A Delsarte–Yudin test of orthogonal simplices with 9 and 9 vertices as a ground state of 1/r² on S¹⁵

N = 18 classical particles lie on the unit sphere in ℝ¹⁶, and r is the chord between two. The energy E sums 1/r² over all 153 pairs, and E₀ is its minimum. The candidate is the vertices of regular simplices of 9 and 9 points, centred at 0 in mutually orthogonal subspaces.

Bounds are rounded outwards (lower ones down, upper ones up). Unlike other decimals, differences from a bound (also as percentages) use its printed value.

The simplices contain 72 pairs with inner product −1/8, and the other 81 pairs are orthogonal.

With t = x·y = 1 − r²/2, a pair has f(t) = 1/(2 − 2t). The zonal polynomials of S¹⁵ are P₁ = t, P₂ = (16t² − 1)/15, P₃ = (6t³ − t)/5, … Decimals are calculated from unrounded values, and then rounded.
t | partners n | f | P₂ | P₃
−1/8 | 8 | 4/9 | −1/20 | 29/1280
0 | 9 | 1/2 | −1/15 | 0
So E/N = ½ Σ n f = 145/36. The candidate's structure factors S_k = 1 + Σ n P_k are S₁ = 0, S₂ = 0, S₃ = 189/160, so it's a 2-design. Any configuration's S_k are sums of squares, and for h = Σ c_k P_k,
2E/N = 18c₀ − h(1) + Σ n (f − h) + Σ_(k≥1) c_k S_k.
A bound needs h ≤ f and c₁, c₂, … ≥ 0.

Interpolating f at its own −1/8, −1/8, 0, 0 gives Newton coefficients 4/9, 32/81, 32/81, 32/81, and h = 43/81 + (275/486) P₁ + (25/54) P₂ + (80/243) P₃. It proves E₀/N ≥ 3.8333, and misses the candidate by (c₃S₃)/2 ≈ 0.194.

In an ideal 2-design, the 17 partners would have Σt = −1, Σt² = 1/8. Radau quadrature puts them at −1 and the root of 128t + 7, that is at −1, −0.0547, with weights 0.07, 16.93. Let h touch f nearby. The divided differences of f at −1, −1/15, −1/15 are
order 0: 1/4, 15/32, 15/32
order 1: 15/64, 225/512
order 2: 225/1024
Newton's products expand as
t + 1 = 1 + P₁
(t + 1)(t + 1/15) = 31/240 + (16/15) P₁ + (15/16) P₂
So h = 8401/16384 + (15/32) P₁ + (3375/16384) P₂. The slack f − h = (225/1024)(t + 1)(t + 1/15)²/(1 − t) is nonnegative on [−1, 1). Hence E₀/N ≥ (18c₀ − h(1))/2 = (18 × 8401/16384 − 19/16)/2, and
4.02105 ≤ E₀/N ≤ 4.02778.

These bounds differ by 0.00673, which is 1.2% of the 0.549 saved over random positions. Of the slack, 34.6% comes from t = −1/8 and 65.4% from t = 0. The best of 100 numerical descents has the candidate's energy, to 0.01% of the gap, so its optimality is left open here.

Lower degrees give 4.013 (degree 1, contacts at −0.059).